Glauber dynamics of the Ising ferromagnet on the two-leg ladder

Every site of the two-leg ladder (each site has 2 leg bonds and 1 rung bond) has a spin + or −. A configuration's weight has a factor 4 per leg bond with equal spins and 5/4 per rung bond with equal spins. At rate 1 each site is redrawn given the rest. Bound the generator's least nonzero decay rate Δ, for all large periodic systems whose length is a multiple of 6 cells.

All bounds and ranges are rounded outwards (lower limits down, upper ones up). The percentage width comes from the printed bounds.

Dobrushin's bound. A one-site difference between two coupled copies heals at rate 1. It spreads to a neighbour no faster than its influence, the total variation by which it changes that neighbour's law. So Δ ≥ 1 − Σ influence. Throughout, outside neighbours are treated as independent, even if shared or adjacent, which only adds cases. A site's law, as one neighbour (the partner) changes, with one row for each value of its odds:
other neighbours | odds +:− without the partner | P(+) if the partner is +, − | influence
leg bond:
leg +, rung + | 5:1 | 20/21, 5/9 | 25/63
leg +, rung − | 16:5 | 64/69, 4/9 | 100/207
leg −, rung + | 5:16 | 5/9, 5/69 | 100/207
leg −, rung − | 1:5 | 4/9, 1/21 | 25/63
rung bond:
leg ++ | 16:1 | 20/21, 64/69 | 4/161
leg +− | 1:1 | 5/9, 4/9 | 1/9
leg −− | 1:16 | 5/69, 1/21 | 4/161
Here 1 − (2·100/207 + 1·1/9) is about −0.077, so it fails.

Pairs. Minus the generator is a sum H of projectors hₓ = 1 − (conditional average over site x), which commute unless adjacent, so H² ≥ H + Σ{h,h′} over bonds. Also {h,h′} ≥ −c(h + h′), with c the two sites' maximal correlation given the rest. The largest distinct values:
bond | their odds without each other | joint weights | c²
leg | 16:5, 16:5 | [[256,20], [20,25]] | 6000²/(276·45·276·45) = 10000/42849
rung | 1:1, 1:1 | [[5,4], [4,5]] | 9²/(9·9·9·9) = 1/81
So the largest c on each bond equals the largest influence, and this gains nothing on Dobrushin.

The coefficient of h may depend on the other sites, which h leaves alone. An exact check shows {h,h′} + ah + a′h′ ≥ 0 with these a, listed by the site's odds without its partner, for partner +, −:
leg bond: 5:1 → 0.444, 0.393; 16:5 → 0.484, 0.484; 5:16 → 0.484, 0.484; 1:5 → 0.393, 0.444
rung bond: 16:1 → 0.101, 0.021; 1:1 → 0.112, 0.112; 1:16 → 0.021, 0.101
Over its bonds, a site's a add up to 2·0.444 + 0.101 = 0.989 amid leg ++, rung +; 0.393 + 0.484 + 0.112 = 0.989 amid leg +−, rung +; 2·0.484 + 0.021 = 0.989 amid leg ++, rung −; 0.484 + 0.393 + 0.112 = 0.989 amid leg +−, rung −; 2·0.484 + 0.021 = 0.989 amid leg −−, rung +; 2·0.444 + 0.101 = 0.989 amid leg −−, rung −. The largest possible sum is 0.989, so Δ ≥ 0.011.

Clusters. A semidefinite program shares the products in H² among the bonds and the connected sets of k sites, so that each set's Σb{h,h′} + Σah is ≥ 0 for every boundary. Then Δ ≥ 1 − Σa, summed over the sets that contain a site.
k | shapes | boundary cases | Δ ≥ (each a constant) | Δ ≥ (each a depends on the neighbours) | unknowns in the latter | seconds
2 | 2 | 16 | fails (≈ −0.077) | 0.0129 | 14 | 0.02
3 | 2 | 60 | fails (≈ −0.014) | 0.0337 | 55 | 0.06
4 | 5 | 173 | 0.0179 | 0.0480 | 125 | 0.9
5 | 6 | 482 | 0.0324 | 0.0541 | 264 | 22
Without the positive products of non-neighbours, k = 5 gives 0.0463.

Upper bound. Δ ≤ ⟨H²⟩/⟨H⟩ for any test function. Take Σεₓuₓ, with u = 1, −1 on +, − and ε of one sign. With dₓ = hₓuₓ, the ratio is 1 + 2Σ_bonds Re(ε*ε′)⟨dd′⟩/Σ_sites |ε|²⟨d²⟩. Each average lies between its extremes over all boundary conditions of a surrounding patch:
patch | ⟨d²⟩ | ⟨dd′⟩ leg | ⟨dd′⟩ rung | Δ ≤
6 sites (0.01 s) | 0.315 to 0.617 | −0.251 to −0.142 | −0.0439 to −0.0126 | 0.520
10 sites (0.02 s) | 0.387 to 0.517 | −0.218 to −0.169 | −0.0312 to −0.0182 | 0.312
14 sites (0.03 s) | 0.423 to 0.481 | −0.207 to −0.183 | −0.027 to −0.0213 | 0.195
20 sites (0.6 s) | 0.445 to 0.461 | −0.2 to −0.192 | −0.0249 to −0.0232 | 0.117
Per cell, the last is 1 + (−4·0.192 − 2·0.0232)/(2·0.461). So 0.0541 ≤ Δ ≤ 0.117, a width of 54% of the upper bound.